Anticommutation bounds for the Kitaev–Heisenberg model on a pair of 5-rings joined by one bond

With Pauli matrices X, Y, Z on 10 sites, H is the sum of
−2XᵢXⱼ + YᵢYⱼ + ZᵢZⱼ on i–j = 1–6, 3–4, 8–9
XᵢXⱼ − 2YᵢYⱼ + ZᵢZⱼ on i–j = 1–2, 4–5, 6–10, 7–8
XᵢXⱼ + YᵢYⱼ − 2ZᵢZⱼ on i–j = 1–5, 2–3, 6–7, 9–10
Bound its lowest eigenvalue E₀.

Bounds, including those on the stars' eigenvalues, are rounded outwards (lower ones down, upper ones up). Percentages come from the printed bounds.

The 33 terms alone give E₀ ≥ −11×2 − 22×1 = −44. If strings P anticommute in pairs, (Σ cP)² = Σ c². Split H into such groups, and add up their minima:
  −2X₁X₆ − 2Y₁Y₂ − 2Z₁Z₅ ≥ −√12
  Y₁Y₆ + Z₁Z₂ + X₁X₅ ≥ −√3
  Z₁Z₆ − 2Y₆Y₁₀ + X₆X₇ ≥ −√6
  −2X₃X₄ − 2Y₄Y₅ ≥ −√8
  Y₃Y₄ + X₂X₃ ≥ −√2
  Z₃Z₄ + Y₂Y₃ ≥ −√2
  −2X₈X₉ − 2Z₉Z₁₀ ≥ −√8
  Y₈Y₉ + X₇X₈ ≥ −√2
  Z₈Z₉ + X₉X₁₀ ≥ −√2
  X₁X₂ − 2Z₂Z₃ ≥ −√5
  X₄X₅ ≥ −1
  Z₄Z₅ + Y₁Y₅ ≥ −√2
  X₆X₁₀ ≥ −1
  Z₆Z₁₀ + Y₉Y₁₀ ≥ −√2
  −2Y₇Y₈ − 2Z₆Z₇ ≥ −√8
  Z₇Z₈ + Y₆Y₇ ≥ −√2
So E₀ ≥ −√12 − √3 − √6 − 3×√8 − 7×√2 − √5 − 2×1 ≥ −30.267.

Halving some terms between two groups does better:
  −2X₁X₆ − 2Y₆Y₁₀ − 2Z₆Z₇ ≥ −√12
  Y₁Y₆ + Z₁Z₂ + X₁X₅ ≥ −√3
  Z₁Z₆ + X₁X₂ + Y₁Y₅ ≥ −√3
  −X₃X₄ + Z₄Z₅ ≥ −√2
  −X₃X₄ + Y₂Y₃ ≥ −√2
  Y₃Y₄ + X₂X₃ ≥ −√2
  Z₃Z₄ + X₄X₅ ≥ −√2
  −2X₈X₉ − 2Z₉Z₁₀ ≥ −√8
  Y₈Y₉ + X₇X₈ ≥ −√2
  Z₈Z₉ − Y₇Y₈ ≥ −√2
  −2Y₁Y₂ − 2Z₂Z₃ ≥ −√8
  −2Y₄Y₅ − 2Z₁Z₅ ≥ −√8
  X₆X₁₀ + Y₉Y₁₀ ≥ −√2
  Z₆Z₁₀ + X₉X₁₀ ≥ −√2
  −Y₇Y₈ + X₆X₇ ≥ −√2
  Z₇Z₈ + Y₆Y₇ ≥ −√2
So E₀ ≥ −√12 − 2×√3 − 10×√2 − 3×√8 ≥ −29.556.

Or split H into stars, each with half of each of one site's bonds. Their lowest eigenvalues are at least −2.225 for {1,6} and −1.68 for {2,3,4,5,7,8,9,10}, so E₀ ≥ −17.89.

From above, take a stabilizer state with X₁X₆ = X₃X₄ = X₈X₉ = +1 and X₁X₂ = X₄X₅ = X₆X₁₀ = X₇X₈ = X₁X₅ = X₆X₇ = −1. Then X₂X₃ = X₃X₄·X₁X₂·X₄X₅·X₁X₅ = −1 and X₉X₁₀ = X₈X₉·X₆X₁₀·X₇X₈·X₆X₇ = −1. The other 22 terms average 0, as each anticommutes with one of these (Y₁Y₆ with X₁X₂, Z₁Z₆ with X₁X₂, Y₃Y₄ with X₄X₅, Z₃Z₄ with X₄X₅, Y₈Y₉ with X₇X₈, Z₈Z₉ with X₇X₈, Y₁Y₂ with X₁X₆, Z₁Z₂ with X₁X₆, …). So E₀ ≤ −3×2 − 8×1 = −14.

Diagonalization certifies −15.31496 ≤ E₀ ≤ −15.31495. Relative to that upper bound, the groups are 93% off, the stars 17% and the stabilizer state 8.6%. A moment bound minimizes ⟨H⟩ requiring only ⟨O†O⟩ ≥ 0, for O in the span of 1 and:
  the 30 single Paulis (75 moments after symmetry): E₀ ≥ −39.274, 156% off
  the 33 terms, knowing only which anticommute (Lovász): E₀ ≥ −28.590, 87% off
  the terms, with their true products (231 moments): E₀ ≥ −17.416, 14% off
  + all strings on a site or bond (528 moments, 0.2 s): E₀ ≥ −16.270, 6.2% off
  + products of touching terms (1941 moments, 3 s): E₀ ≥ −15.397, 0.54% off

Uncertified means of each type of term:
term | Lovász | last relaxation | a ground state
XX on 1–6, 3–4, 8–9 | 0.600 | 0.695 | 0.789
YY on 1–6, 3–4, 8–9 | −0.600 | −0.091 | −0.060
ZZ on 1–6, 3–4, 8–9 | −0.600 | −0.091 | −0.052
XX on 1–2, 4–5, 6–10, … | −0.668 | −0.557 | −0.780
YY on 1–2, 4–5, 6–10, … | 0.668 | 0.449 | 0.374
ZZ on 1–2, 4–5, 6–10, … | −0.668 | 0.121 | 0.246
XX on 1–5, 2–3, 6–7, … | −0.668 | −0.557 | −0.779
YY on 1–5, 2–3, 6–7, … | −0.668 | 0.121 | 0.243
ZZ on 1–5, 2–3, 6–7, … | 0.668 | 0.449 | 0.371